Contact forces on a line: energy bounds for AAABC with masses 2 : 1 : 4

Particles on a continuous line, at zero total momentum, have H = Σpᵢ²/2mᵢ − Σgᵢⱼ δ(xᵢ − xⱼ), with ħ = 1, masses m_A = 2, m_B = 1 and m_C = 4, and couplings g_AA = 1, g_AB = 1, g_AC = 0 and g_BC = 1. Like particles are bosons. Bound the bottom E of the spectrum of AAABC, and test its stability.

Bounds given as decimals are rounded outwards (lower ones down, upper ones up), and decimal values of ε down. Percentages come from the printed numbers.

Pairs. If the kinetic energy is shared out as Σaᵢⱼpᵢⱼ², with pᵢⱼ conjugate to xᵢ − xⱼ, each attractive pair contributes at least −g²/4a. With μ the reduced mass, the naive a = 1/(8μ) drops the pairs' overall motion, and Hall and Post's a = (mᵢ + mⱼ)/(2μΣm) does not. Their optimized version also mixes spectators' momenta into each pᵢⱼ (particles are numbered alphabetically). Percentages are gaps to the best upper bound, relative to its size.
The attractive pairs AA, AB and BC get a = (1/8, 3/16, 5/32) and E ≥ 3 × (−2) + 3 × (−4/3) − 8/5 = −58/5 (142%), or a = (2/11, 9/44, 25/88) and E ≥ 3 × (−11/8) + 3 × (−11/9) − 22/25 ≥ −8.672 (81%). With p₁₂ = (p₁ − p₂)/2, p₁₄ = (p₁ − p₄)/2 + (5/41)(p₂ + p₃) + (1/82)p₅ and p₄₅ = (p₄ − p₅)/2 + (17/118)(p₁ + p₂ + p₃), the shares can be a = (0.27247, 0.31935, 0.37359), rounded down, and E ≥ −5.771 (20%).

Orderings. Cut space into the orderings of the particles, and split each contact's g into shares y and y′ for the two orderings that meet there. In one ordering, give the particles numbers u that step up by y from left to right. Completing the squares |∂ᵢΨ + 2mᵢuᵢΨ|², with Σmu shifted to 0, absorbs those shares and leaves the energy ε = −2[Σmu² − (Σmu)²/Σm], so E ≥ min ε. One choice is y = g/2. Another is Barta's, 2mᵢuᵢ = −∂ᵢ ln ψ for ψ = exp(−Σκᵢⱼ|xᵢ − xⱼ|) with κ = μg, and then ε is ψ's local energy. Mirror images are counted together.
Here κ = 1 (AA), 2/3 (AB), 0 (AC) and 4/5 (BC).
ordering | ε for y = g/2 | 2mu from ψ | its ε
AAABC | −144/11 | −8/3, −2/3, 4/3, 6/5, 4/5 | −47/15
AAACB | −48/11 | −8/3, −2/3, 4/3, −4/5, 14/5 | −19/3
AABAC | −8 | −8/3, −2/3, −2/15, 8/3, 4/5 | −169/45
AABCA | −8 | −8/3, −2/3, −2/15, 4/5, 8/3 | −169/45
AACAB | −16/11 | −8/3, −2/3, −4/5, 4/3, 14/5 | −19/3
AACBA | −56/11 | −8/3, −2/3, −4/5, 22/15, 8/3 | −217/45
ABAAC | −82/11 | −8/3, −22/15, 2/3, 8/3, 4/5 | −217/45
ABACA | −37/11 | −8/3, −22/15, 2/3, 4/5, 8/3 | −217/45
ACAAB | −25/11 | −8/3, −4/5, −2/3, 4/3, 14/5 | −19/3
BAAAC | −64/11 | −14/5, −4/3, 2/3, 8/3, 4/5 | −19/3
Halving is limited by AAABC, where u = (0, 1/2, 1, 3/2, 2) and E ≥ −2[83/4 − (25/2)²/11] = −144/11 (173%). Barta's choice is limited by AAACB, and gives E ≥ −19/3 (32%).

Best shares. Maximizing min ε, with y + y′ ≥ g at each contact, is a convex problem, whose solution is rounded here. The last column compares its multipliers with the orderings' probabilities in the best one-term trial state, each rounded so that they add up to 1.
ordering | y | ε | probability
AAABC | 0.5, 0.5, 0.372, −0.188 | −4.897 | 0.122 / 0.177
AAACB | 0.5, 0.5, −0.396, 1.188 | −4.895 | 0.153 / 0.110
AABAC | 0.5, 0.335, 0.628, −0.497 | −4.896 | 0.115 / 0.125
AABCA | 0.5, 0.185, 0.28, 0.497 | −4.898 | 0.061 / 0.065
AACAB | 0.5, 0.047, 0.396, 0.87 | −4.901 | 0.078 / 0.073
AACBA | 0.5, 0.053, 0.72, 0.13 | −4.896 | 0.063 / 0.060
ABAAC | 0.251, 0.665, 0.5, −0.472 | −4.899 | 0.116 / 0.116
ABACA | 0.14, 0.815, −0.053, 0.472 | −4.901 | 0.058 / 0.060
ACAAB | 0.468, −0.047, 0.5, 0.86 | −4.897 | 0.074 / 0.073
BAAAC | 0.749, 0.5, 0.5, −0.468 | −4.900 | 0.160 / 0.141
So E ≥ −4.901, and with six decimals in y, E ≥ −4.898 (2.1%, 0.09 s).

Upper bounds. The state exp(−Σ c × gap between neighbours) is continuous if each rate c depends only on the two groups that the gap separates, and an ordering then has weight Π1/c, as does its mirror image.
Barta's ψ has c = 8/3 (A|AABC), 14/5 (B|AAAC), 4/5 (C|AAAB), 10/3 (AA|ABC), 62/15 (AB|AAC), 52/15 (AC|AAB) and 2 (BC|AAA), and the weighted mean of its ε gives E ≤ −159/35. Rates (2.9, 2.4, 1.5, 3.8, 4.1, 3.8, 2.7) give −4.760, and a sum of six such terms gives −4.798 (11 s).

Result. The same method bounds the fragments, whose energies are the break-up thresholds. For the whole cluster, −4.898 ≤ E ≤ −4.798. The thresholds obey E(AAAB) ≥ −4.148, E(AAA) + E(BC) ≥ −2.400, E(AABC) ≥ −2.202 and E(AAAC) ≥ −2.001, and the rest are no lower than the last, so AAABC is stable by at least 0.65.